Bottom of the lowest band, from local energies, in a body-centred tetragonal lattice with space group I4₁/amd

A particle in the infinite continuum has H = −∇² + V, where

V = −C₁ + 0.5 C₂
C₁ = cos x cos z − sin y sin z
C₂ = cos 2x − cos 2y

The coordinates are the phases bᵢ·r of the conventional cell's reciprocal basis, so ∇² = ∂x² + ∂y² + 1.5∂z², with energies in units of ħ²b₁²/2m. Reciprocal vectors G = (h, j, l) have integer entries with h + j + l even, and |G|² = h² + j² + 1.5l². Bound the least energy E₀, which is measured from V's mean.

Bounds are rounded outwards (lower ones down, upper ones up). Percentages come from the printed numbers.

Term by term V ≥ −(1×2 + 0.5×2) = −3, and subdividing the cell proves V ≥ v = −1.26. To improve on E₀ ≥ −1.26, write H = (∇ + ∇S)†·(∇ + ∇S) + ε, with S real and periodic. Here ε = V + ∇²S − |∇S|² is the local energy of exp(−S). The first term is nonnegative and annihilates exp(−S), so min ε ≤ E₀ ≤ max ε (Barta).

Build S from C₁ and C₂. Each symmetrized wave C below has −∇²C = tC, so its coefficient in ∇Cᵢ·∇Cⱼ is that in CᵢCⱼ times (tᵢ + tⱼ − t)/2.

wave | t | size at most
C₁ | 2.5 | 2
C₂ | 4 | 2
C₃ = cos 2x sin y sin z + cos x cos 2y cos z | 6.5 | 2
C₄ = cos 2x cos 2y | 8 | 1
C₅ = cos x sin y sin 2z | 8 | 1
C₆ = cos 2x cos 2z + cos 2y cos 2z | 10 | 2
C₇ = cos 3x cos z + sin 3y sin z | 10.5 | 2
C₈ = cos 4x + cos 4y | 16 | 2

C₁² = 1/2 + (1/4) C₂ − C₅ + (1/4) C₆, so |∇C₁|² = 5/4 + (1/8) C₂ + (3/2) C₅ − (5/8) C₆
C₁C₂ = (1/2) C₁ − C₃ + (1/2) C₇, so ∇C₁·∇C₂ = C₁ − C₇
C₂² = 1 − 2 C₄ + (1/2) C₈, so |∇C₂|² = 4 − 2 C₈

For S = s₁C₁ + s₂C₂, ε has mean −1.25 s₁² − 4 s₂², and its terms include C₁ times −1 − 2.5 s₁ − 2 s₁s₂ and C₂ times 0.5 − 4 s₂ − 0.125 s₁².

The coefficients −0.4 and 0.125 would make ∇²S cancel V. Tuned for a term-by-term estimate, S = −0.36 C₁ + 0.12 C₂ gives
ε = −0.2196 − 0.0136 C₁ + 0.0038 C₂ − 0.1944 C₅ + 0.081 C₆ − 0.0864 C₇ + 0.0288 C₈.
The waves add up to at most 0.6216 in size, so E₀ ≥ −0.842.

Tuned for the true minimum, S = −0.29 C₁ + 0.1 C₂ gives
ε = −0.145125 − 0.217 C₁ + 0.0894875 C₂ − 0.12615 C₅ + 0.0525625 C₆ − 0.058 C₇ + 0.02 C₈.
Subdivision proves −0.330 ≤ ε ≤ 0.59 everywhere.

Since min ε is concave in S, it can be maximized numerically, and then proved by subdivision. The listed waves join S in order of their terms' sizes in the last ε above. The shortfall is measured from the upper end of −0.21530 ≤ E₀ ≤ −0.21529, which Ritz's method and a Schur complement give in 715 fully symmetric functions (the ground state is positive, so it has that symmetry).

waves in S | rounded coefficients of C₁, C₂ | E₀ ≥ | relative shortfall | time
C₁ and C₂ | −0.29, 0.10 | −0.330 | 53% | 0.1 s
+ C₅, C₇ | −0.32, 0.11 | −0.294 | 37% | 0.5 s
+ C₃, C₄, C₆, C₈ | −0.34, 0.12 | −0.231 | 7.3% | 0.6 s
+ 8 more from the previous row's ε | −0.35, 0.12 | −0.2176 | 1.1% | 0.9 s

The dual of the first row minimizes the energy over densities subject only to the uncertainty relation ⟨−∇²⟩ ≥ (25/16) ⟨C₁⟩²/⟨5/4 + (1/8) C₂ + (3/2) C₅ − (5/8) C₆⟩ and those for other mixtures of C₁ and C₂. These means are uncertified:

mean of | relaxed density | ground state
C₁ | 0.39 | 0.30
C₂ | −0.26 | −0.18
−∇² | 0.20 | 0.17

Second-order perturbation theory gives −1²×(1/2)/2.5 − 0.5²×1/4 ≈ −0.2625, which is provably too low, by about 22% of |E₀|.